Two unequal rooms joined by two doors

The hard box 0 < x < 6, 0 < y < 5 has a thin hard wall at x = 5, open for 0 < y < 1 and 2 < y < 4. Bound the lowest levels of the continuum −∇².

Bounds, including those on the lowest level's shift, are rounded outwards (lower ones down, upper ones up). Gaps, percentages and the shift come from the printed numbers.

Without the wall, the first levels are 61π²/900 = 0.6689 and 34π²/225 = 1.491. With the doors shut, the first is 2π²/25 = 0.789568. At energy E, the mode sin qy with q = mπ/5 has κ = √(q² − E), and with unit value at the wall and zero at both ends, its slope drops there by D = κ(coth 5κ + coth κ).

Weinstein's method lowers the levels by relaxing ψ = 0 on the wall to the single condition ∫gψ dy = 0. Take g = 5 on (1, 1.25), 4 on (1.25, 1.75), 12 on (1.75, 2), 9 on (4, 4.25) and 2 on (4.25, 5), so that G = ∫g sin qy dy = [5 cos(q) − cos(5q/4) + 8 cos(7q/4) − 12 cos(2q) + 9 cos(4q) − 7 cos(17q/4) − 2 cos(5q)]/q. At E = 0.744:

m | κ | D | G | G²/D ≤
1 | 0.590945i | −2.245 | 6.713 | −20.07
2 | 0.9139 | 2.178 | 2.561 | 3.02
3 | 1.676 | 3.474 | 3.631 | 3.80
4 | 2.361 | 4.764 | −6.503 | 8.88
5 | 3.021 | 6.056 | −1.460 | 0.36
6 | 3.670 | 7.345 | −0.734 | 0.08
7 | 4.3128 | 8.627 | 1.495 | 0.26
8 | 4.952 | 9.904 | 2.034 | 0.42
9 | 5.589 | 11.18 | −2.822 | 0.72
11 | 6.857 | 13.71 | 0.878 | 0.06

The modes that the table skips have G = 0. The later terms add at most 2.40, for a total of at most −0.07. A negative total means that the constraint removes the one level below E, so λ₁ ≥ 0.744. From above, let ψ solve −∇²ψ = Eψ in each room. Across the doors it is piecewise linear, with 0 at the ends and 1 at 0.5, 6 at 2.5, 6 at 3 and 5 at 3.5. Its transform is F = [4 sin(q/2) − 2 sin(q) − 12 sin(2q) + 12 sin(5q/2) + 2 sin(3q) + 8 sin(7q/2) − 10 sin(4q)]/q². At E = 0.752:

m | κ | D | F | F²D ≤
1 | 0.597675i | −2.9923 | 7.9644 | −189.8
2 | 0.9095 | 2.171 | −3.722 | 30.1
3 | 1.6736 | 3.469 | −3.329 | 38.5
4 | 2.3589 | 4.760 | 4.199 | 84.0
5 | 3.020 | 6.054 | 0.811 | 4.0
6 | 3.6688 | 7.342 | −0.669 | 3.3
7 | 4.3119 | 8.625 | −0.039 | 0.1
8 | 4.9512 | 9.903 | −0.184 | 0.4
9 | 5.588 | 11.18 | 1.134 | 14.4
11 | 6.857 | 13.71 | −0.7593 | 8.0

The modes that the table skips have F = 0. The later terms add at most 4.4, for a total of at most −2.6. This has the sign of ∫|∇ψ|² − Eψ², so λ₁ ≤ 0.752. With several functions of each kind the sums become matrices, whose negative eigenvalues count the levels. The first row below starts afresh, with a constant g on each piece of wall and a single hat function in each door, and later rows subdivide these, most finely near the wall's tips.

functions g, ψ | λ₁ | λ₂ | λ₃ | λ₄ | λ₁'s gap/shift | time
2, 2 | 0.737 to 0.758 | 1.710 to 1.810 | 1.956 to 1.970 | 2.91 to 3.05 | 49% | 0.1 s
7, 7 | 0.7443 to 0.7490 | 1.747 to 1.770 | 1.958 to 1.963 | 2.975 to 3.002 | 11% | 0.2 s
14, 14 | 0.7459 to 0.7472 | 1.755 to 1.762 | 1.959 to 1.961 | 2.985 to 2.993 | 3.0% | 0.2 s
31, 31 | 0.74651 to 0.74662 | 1.758 to 1.759 | 1.960 to 1.961 | 2.988 to 2.989 | 0.26% | 0.5 s

The shift of λ₁ from the shut room is 0.04294 to 0.04306, and the table divides by the first. That is 36% of what removing the wall would give, with 60% of it open.